Moment hierarchy for the spin-1/2 Heisenberg model on a six-coordinated tetragonal net, J = (1, 0.6, 0.6)

Spins 1/2 sit on an infinite six-coordinated tetragonal net. Its 3D cell has four sites (A1 to A4), and A4(0,0,1) is A4 shifted by (0,0,1) cells. Each cell's twelve bonds form three symmetry classes:
class 1, J₁ = 1: A1–A4, A1–A4(0,0,1), A2–A3, A2–A3(0,0,1) (making chains)
class 2, J₂ = 0.6: A1–A1(1,0,0), A2–A2(0,1,0), A3–A3(0,1,0), A4–A4(1,0,0) (making chains)
class 3, J₃ = 0.6: A1–A2, A1–A3(0,−1,0), A2–A4(1,0,1), A3–A4(1,1,0) (making chains)
H = Σ J Sᵢ·Sⱼ counts each bond once, with ħ = 1. Bound the ground-state energy per site, e.

Bounds and proved ranges are rounded outwards (lower ends down, upper ends up), and a tiny safety margin can shift even round values. Gaps and percentages come from the printed numbers.

Let c₁, c₂, c₃ be the means of ⟨S·S⟩ over each class. Then e = c₁ + 0.6 c₂ + 0.6 c₃. Squares give a first bound. Their four-spin terms cancel by S×S = iS, and an unbonded pair is given its extreme S·S.
Let S be A1's spin, and L₁ the sum over A4, A4(0,0,1), L₂ the sum over A1(1,0,0), A1(−1,0,0) and L₃ the sum over A2, A3(0,−1,0). For U = −2.88 S − 0.5 L₁ − 0.27 L₂ − 0.27 L₃ + iS×(L₁ + 0.55 L₂ + 0.55 L₃) and V = 1.44 + S·(L₁ + 0.55 L₂ + 0.55 L₃),
  0 ≤ U†·U + V² = 8.2944 + 9.52 S·L₁ + 5.7077 S·L₂ + 5.7077 S·L₃ + L₁² + 1.095 L₁·L₂ + 1.095 L₁·L₃ + 0.299775 L₂² + 0.59955 L₂·L₃ + 0.299775 L₃².
On average S·L₁ = 2c₁, S·L₂ = 2c₂, S·L₃ = 2c₃, L₁² ≤ 2, L₁·L₂ ≤ 1, L₁·L₃ ≤ 1, L₂² ≤ 2, L₂·L₃ ≤ 1 and L₃² ≤ 2, so 19.04 c₁ + 11.4154 c₂ + 11.4154 c₃ ≥ −14.28305.
Multiplying by 0.05252 gives e ≥ −0.75015 + R, with the remainder R = 0.00002 c₁ + 0.00047 c₂ + 0.00047 c₃ (rounded away from zero). Since c₁ ≥ −3/4, c₂ ≥ −3/4 and c₃ ≥ −3/4, R ≥ −0.00072. So e ≥ −0.7509.

Any state bounds e from above. These repeat a unit along the given cell vectors, perhaps with commuting or disjoint gates on top, so that interval arithmetic can evaluate them on the infinite lattice.
optimized unit | repeated by | e ≤
eight unentangled spins | (1,1,0) (1,−1,0) (0,0,1) | −0.55 + 10⁻⁶
eight spins with 24 commuting gates exp(−iθSᶻSᶻ), one a bond, in local axes | (1,1,0) (1,−1,0) (0,0,1) | −0.6578
one 16-site cluster | (1,1,0) (1,−1,1) (1,−1,−1) | −0.6246
one 16-site cluster joined by four 4-site gates | (1,1,0) (1,−1,1) (1,−1,−1) | −0.6524

The matrix ⟨P†Q⟩ over any list of operators is positive semidefinite in every state. A ground state averaged over symmetries keeps its energy, so entries can be equated under translations and 8 point operations, and many vanish or coincide by spin symmetries and time reversal. Optimizing over the remaining entries, or moments, is a semidefinite program, whose dual certificate is verified in interval arithmetic. The list is centred on A1, with 1 included, and reach is the sum of an operator's sites' distances from the centre, in bonds. For example, with A1, A4, A1(1,0,0) as sites 0 to 2, the matrix's real part, summed over components, includes
P \ Q | S₀ | S₁ | S₂ | iS₀×S₁ | iS₀×S₂
S₀ | 3/4 | c₁ | c₂ | −c₁ | −c₂
S₁ | c₁ | 3/4 | ⟨S₁·S₂⟩ | c₁ | 0
S₂ | c₂ | ⟨S₁·S₂⟩ | 3/4 | 0 | c₂
iS₀×S₁ | −c₁ | c₁ | 0 | 3/8 − (1/2)c₁ | (1/2)⟨S₁·S₂⟩
iS₀×S₂ | −c₂ | 0 | c₂ | (1/2)⟨S₁·S₂⟩ | 3/8 − (1/2)c₂

rung | operators added (how many) | moments | e ≥ | relative gap to −0.6578 | uncertified c₁, c₂, c₃ | seconds
1 | Sᵢ to reach 1 (7) | 10 | −1.6501 | 151% | −0.75, −0.75, −0.75 | <0.1
2 | Sᵢ to reach 2 (27) | 60 | −1.6501 | 151% | −0.75, −0.75, −0.75 | <0.1
3 | Sᵢ·Sⱼ on bonds to reach 1 (6) | 60 | −1.0505 | 60% | −0.48, −0.48, −0.46 | <0.1
4 | Sᵢ×Sⱼ on bonds to reach 3 (36) | 350 | −0.7308 | 11% | −0.37, −0.30, −0.30 | 0.2
5 | rank-2 SᵢSⱼ on bonds to reach 1 (6) | 350 | −0.7308 | 11% | −0.37, −0.30, −0.30 | 0.1
6 | products of spins two steps apart to reach 2 (105) | 1314 | −0.7013 | 6.6% | −0.37, −0.28, −0.28 | 2
7 | three-spin products to reach 2 (60) | 1314 | −0.7004 | 6.5% | −0.36, −0.28, −0.28 | 2
8 | Sᵢ to reach 3 (79); Sᵢ·Sⱼ on bonds to reach 3 (36); rank-2 SᵢSⱼ on bonds to reach 3 (36); three-spin products to reach 3 (180) | 3803 | −0.6929 | 5.3% | −0.36, −0.28, −0.28 | 21
Rank 2 is the symmetric traceless part of the tensor product, and pairs two steps apart get all three products. Three-spin products live on connected triples, as Sᵢ(Sⱼ·Sₖ) and Sᵢ·(Sⱼ×Sₖ). The levels of a three-arm star require c₁ + 2c₃ ≥ −1.25, but rungs 1, 2 and 3 have −2.25, −2.25 and −1.40. Rung 4 has −0.97.

Starting from rung 7's −0.7004, each group of operators is either dropped or extended by one shell, and the extensions' gains were used to choose rung 8:
operators | e ≥ if dropped | next reach (how many) | moments | e ≥ if extended
Sᵢ | −0.7141 | 3 (79) | 2192 | −0.6938
Sᵢ·Sⱼ on bonds | −0.7004 | 3 (36) | 1697 | −0.7000
Sᵢ×Sⱼ on bonds | −0.7141 | not run | – | –
rank-2 SᵢSⱼ on bonds | −0.7004 | 3 (36) | 1697 | −0.7004
products of spins two steps apart | −0.7188 | not run | – | –
three-spin products | −0.7013 | 3 (180) | 1697 | −0.6963
Dropping products of spins two steps apart costs most, 0.0184 or 43% of that rung's gap. Of the extensions that were run, that of Sᵢ gains most, 0.0066 or 15% of that rung's gap. Adding Sᵢ·Sⱼ on bonds gained 0.5996 at first, but none of that is lost by dropping them now.

Rung 8 raises the −0.7509 worked out above to −0.6929, with a separate certificate that isn't printed. So −0.6929 ≤ e ≤ −0.6578, which is 0.1078 to 0.1429 below the unentangled state's −0.55. Quantum Monte Carlo on 1536 sites at temperature 1/40 gives an uncertified −0.6708 ± 0.0002, 63% of the way from the lower bound to the upper. Minimizing and maximizing a mean under rung 7 and e ≤ −0.6578 bounds it too.
symmetry-averaged mean | rung 8, uncertified | best trial state | proved range
c₁ | −0.358 | −0.336 | −0.438 to −0.256
c₂ | −0.281 | −0.268 | −0.382 to −0.150
c₃ | −0.277 | −0.268 | −0.381 to −0.136
S·S on A1–A3 (2 steps) | 0.209 | not run | 0.081 to 0.248
S·S on A1–A4(1,0,0) (2 steps) | 0.220 | not run | ≥ 0.116
S·S on A1–A1(0,1,0) (3 steps) | −0.204 | not run | −0.356 to 0.182
S·S on A1–A3(−1,0,0) (3 steps) | −0.204 | not run | not run
S·S on A1–A4(0,1,0) (4 steps) | 0.210 | not run | not run

At other values of J₂, rung 7 and a state with commuting gates, its repeating unit and angles chosen afresh for each row, give these bounds, beside the rung's uncertified means:
J₂ | e ≥ | e ≤ | relative gap | c₁ | c₂ | c₃ | S·S on A1–A3
0 | −0.5679 | −0.5224 | 8.7% | −0.41 | −0.14 | −0.26 | 0.18
0.2 | −0.6024 | −0.5614 | 7.3% | −0.40 | −0.20 | −0.28 | 0.20
0.4 | −0.6474 | −0.6068 | 6.7% | −0.38 | −0.25 | −0.28 | 0.21
0.8 | −0.7596 | −0.7137 | 6.4% | −0.35 | −0.31 | −0.27 | 0.21
1 | −0.8240 | −0.7738 | 6.5% | −0.33 | −0.33 | −0.26 | 0.21
1.4 | −0.9647 | −0.9035 | 6.8% | −0.30 | −0.37 | −0.24 | 0.20